Free energy of the Ising antiferromagnet on the king's-move lattice

The infinite king's-move lattice has a site at each integer (x,y). Bonds join sites that differ by (1,0), (0,1), (1,−1) or (1,1). Each site has a spin + or −, and δᵢⱼ is 1 for equal spins and 0 otherwise. The Boltzmann weight has a factor (5/6)^δᵢⱼ for each bond. Up to a shift of the energy's zero, that is H = −ΣJσᵢσⱼ with βJ = −0.091. Z sums these weights on a box of N sites with free boundaries. Bound p = lim (ln Z)/N, which is −βf per site.

Bounds are rounded outwards (lower ones down, upper ones up). Gaps and percentages come from the printed numbers, unless stated otherwise.

The best product state found is uniform. By Gibbs–Bogoliubov, p is at least any state's entropy plus its mean log weight, here ln 2 + 2 ln(5/6), so p ≥ 0.3285.

Order the sites by y, then x, and write the weight as a product of one factor W per site, which depends on that site and on a few earlier ones, its shield. Summing over the last site turns its W into a number R(shield), and so on backwards, so each site multiplies Z by between min R and max R. Moving a positive factor from some sites in one W to their translates in another leaves p unchanged, and can make R more even. Site 0 is the origin, and its shield is the first k of 1, 2, … = (−1,0), (1,−1), (0,−1), (−1,−1), (2,−1), (−2,0), (3,−1), (−3,0), (4,−1), (−4,0), (5,−1), (−5,0), (6,−1). Shield states are listed up to reversing all spins.

With nothing moved, only the sites that interact with site 0 matter.
W = (5/6)^(δ₀₁ + δ₀₂ + δ₀₃ + δ₀₄), so R(++++) = 0.482 + 1 = 1.482, R(++−−) = R(+−+−) = R(+−−+) = 2×0.6944 ≈ 1.389, and otherwise R = 1.412.
Hence, rounding outwards, 1.388 ≤ e^p ≤ 1.483, and 0.327 ≤ p ≤ 0.395.

At k = 4, move factors from 1,3 to 0,2; 2,3 to 0,1 and 3,4 to 0,1.
W = (5/6)^(δ₀₁ + δ₀₂ + δ₀₃ + δ₀₄) · (70/69)^(δ₀₂ − δ₁₃) · (64/63)^(δ₀₁ − δ₂₃) · (60/59)^(δ₀₁ − δ₃₄), so R(++++) = 1.436, R(+++−) = 0.5885 + 0.8086 ≈ 1.397, R(++−+) = 0.607 + 0.833 = 1.440, R(++−−) = 1.399, R(+−++) = 1.399, R(+−+−) = 1.402, R(+−−+) = 1.400, R(+−−−) = 1.402.
Hence, rounding outwards, 1.397 ≤ e^p ≤ 1.440, and 0.334 ≤ p ≤ 0.365.

At k = 5, move factors from 1,2 to 0,5; 1,3 to 0,2; 1,4 to 0,3; 2,3 to 0,1 and 3,4 to 0,1.
W = (5/6)^(δ₀₁ + δ₀₂ + δ₀₃ + δ₀₄) · (77/76)^(δ₀₅ − δ₁₂) · (80/79)^(δ₀₂ − δ₁₃) · (69/68)^(δ₀₃ − δ₁₄) · (67/66)^(δ₀₁ − δ₂₃) · (65/64)^(δ₀₁ − δ₃₄), so R(+++++) = 1.414, R(++++−) = 1.420, R(+++−+) = 1.396, R(+++−−) = 1.399, R(++−++) = 1.418, R(++−+−) = 1.421, R(++−−+) = 1.399, R(++−−−) = 1.398, R(+−+++) = 0.5878 + 0.8086 ≈ 1.396, R(+−++−) = 1.399, R(+−+−+) = 0.727 + 0.694 = 1.421, R(+−+−−) = 1.421, R(+−−++) = 1.397, R(+−−+−) = 1.397, R(+−−−+) = 1.421, R(+−−−−) = 1.418.
Hence, rounding outwards, 1.396 ≤ e^p ≤ 1.422, and 0.333 ≤ p ≤ 0.353.

Next, arbitrary moved factors are optimized for each side separately, the lower one by a local search. The upper bound is then the Markov entropy decomposition, which replaces the entropy per site by that of a site given its shield. Gaps are relative to Δ = p − 0.3285, the gain over uniformly random states, which is 0.0142 at the midpoint of the best bounds.
k | shield states | p ≥ | p ≤ | gap/Δ | time
4 | 8 | 0.335 | 0.350 | 106% | 0.04 s
5 | 16 | 0.336 | 0.350 | 99% | 0.04 s
6 | 32 | 0.3417 | 0.3438 | 15% | 0.04 s
7 | 64 | 0.34230 | 0.34319 | 6.3% | 0.05 s
9 | 256 | 0.34266 | 0.34282 | 1.1% | 0.08 s
11 | 1,024 | 0.342729 | 0.342753 | 0.17% | 0.3 s
13 | 4,096 | 0.3427388 | 0.3427431 | 0.030% | 5 s

Adding (−2,0) at k = 6 divides the gap by 6.7, while adding (2,−1) at k = 5 removes 6.7% of it. The Bethe approximation, 0.3451, lies 17% of Δ above the best upper bound. At k = 9, the upper bound is 0.395 with nothing moved, no better with one-site factors, 0.34290 with pairs, no better with triples and 0.34282 with four-site factors, as with all factors. Leaving one site that doesn't interact with site 0 out of the k = 9 shield raises the unrounded upper bound by these shares of Δ: (2,−1) 37%, (−2,0) 49%, (3,−1) 6.6%, (−3,0) 2.5%, (4,−1) 0.52%.

The local distribution that attains the k = 13 upper bound has, uncertified, ⟨δᵢⱼ⟩ = 0.464, against 0.500 in the product state. With the weight (5/6)^(δᵢⱼ) changed to w^(δᵢⱼ), w = 1250/1503 gives p ≤ 0.3390402 and w = 167/200 gives p ≤ 0.3464487. As p is convex in ln w, with slope 4⟨δᵢⱼ⟩, chords to p ≥ 0.3427388 prove 0.4627 ≤ ⟨δᵢⱼ⟩ ≤ 0.4643, averaged over bonds. For the entropy s = p − 4⟨δᵢⱼ⟩ ln(5/6) that means 0.6801 ≤ s ≤ 0.6814, out of ln 2 = 0.693.